Temple and Schur bounds for Fe₂Mo as a sulfide-bridged triangle

Site 1 is Fe³⁺ (s = 5/2); site 2 is Fe²⁺ (s = 2); site 3 is Mo³⁺ (s = 3/2). H = Σ J Sᵢ·Sⱼ over 3 bonds (model values, cm⁻¹):
J = 300 on 1–2
J = 180 on 1–3
J = 100 on 2–3
Bound E(S), the lowest energy of total spin S, and find the ground state's spin.

Bounds are rounded outwards (lower ones down, upper ones up), and the squared elements w and the terms of Schur's sum are rounded up. Errors and differences come from the printed numbers.

With S(…) summing spins, H is H₀ = 300 S₁·S₂ + 180 S(1,2)·S₃ plus V = −80 S₂·S₃. If S(1,2) has spin a, H₀ has Kambe's levels ε = 60 a(a+1) + 90 S(S+1) − 2550. Also −80 S₂·S₃ ≥ −80×2×(3/2) = −240.

By Weyl, a sector's nth level is at least its nth ε − 240; ρ is this bound for n = 2. Its first Kambe state has ⟨H⟩ = η ≥ E, where each bond of V adds J × projection factors × the dot product of the groups it joins. V's squared elements w to other states follow from 6j symbols, and only nonzero ones are listed. Temple gives E ≥ η − Σw/(ρ − η) if η < ρ. The Schur complement gives E ≥ L if L < ρ and Σ w/(ε − 240 − L) ≤ η − L.

S = 1, 3 multiplets: a = 1/2 at ε = −2325, 3/2 at −2145, 5/2 at −1845.
  η = −2325 − 80×(−4/3)×(−5/4) = −7375/3, between −2458.34 and −2458.33, and ρ = −2385.
  To a = 3/2 at −2145: w = 80²×35/9 < 24889
  Temple: E ≥ −2458.34 − 24889/73.33 ≥ −2797.8, worse than Weyl's −2565.
  Schur: L = −2583.7 works, as 24889/198.7 ≤ 125.26 ≤ 125.36. Weyl's −2565 is better.

S = 0, 1 multiplet: a = 3/2 at ε = −2325.
  η = −2325 − 80×(2/15)×(−15/4) = −2285, which is E.

Diagonalization certifies −2522.21 ≤ E(1) ≤ −2522.20. Errors from that upper end, relative to η − E ≈ −2458.33 + 2522.2 = 63.87, with Schur and Ritz keeping the lowest Kambe states exactly:
  Weyl: ≥ −2565 (67%)
  Temple: ≥ −2797.8 (432%)
  1 state: ≥ −2583.7 (96.3%), ≤ −2458.33 (100%)
  2 states: ≥ −2524.4 (3.4%), ≤ −2519.9 (3.6%)
Second-order perturbation theory, −2458.33 − 24889/180 ≈ −2596.6, is too low by 116% of η − E.

For other spins Weyl gives E(2) ≥ −2205 from a = 1/2, E(3) ≥ −1485 from a = 3/2, E(4) ≥ −465 from a = 5/2, and no less for the rest. So S = 1 is lowest, by between −2285 + 2522.2 = 237.2 and −2285 + 2522.21 = 237.21 cm⁻¹.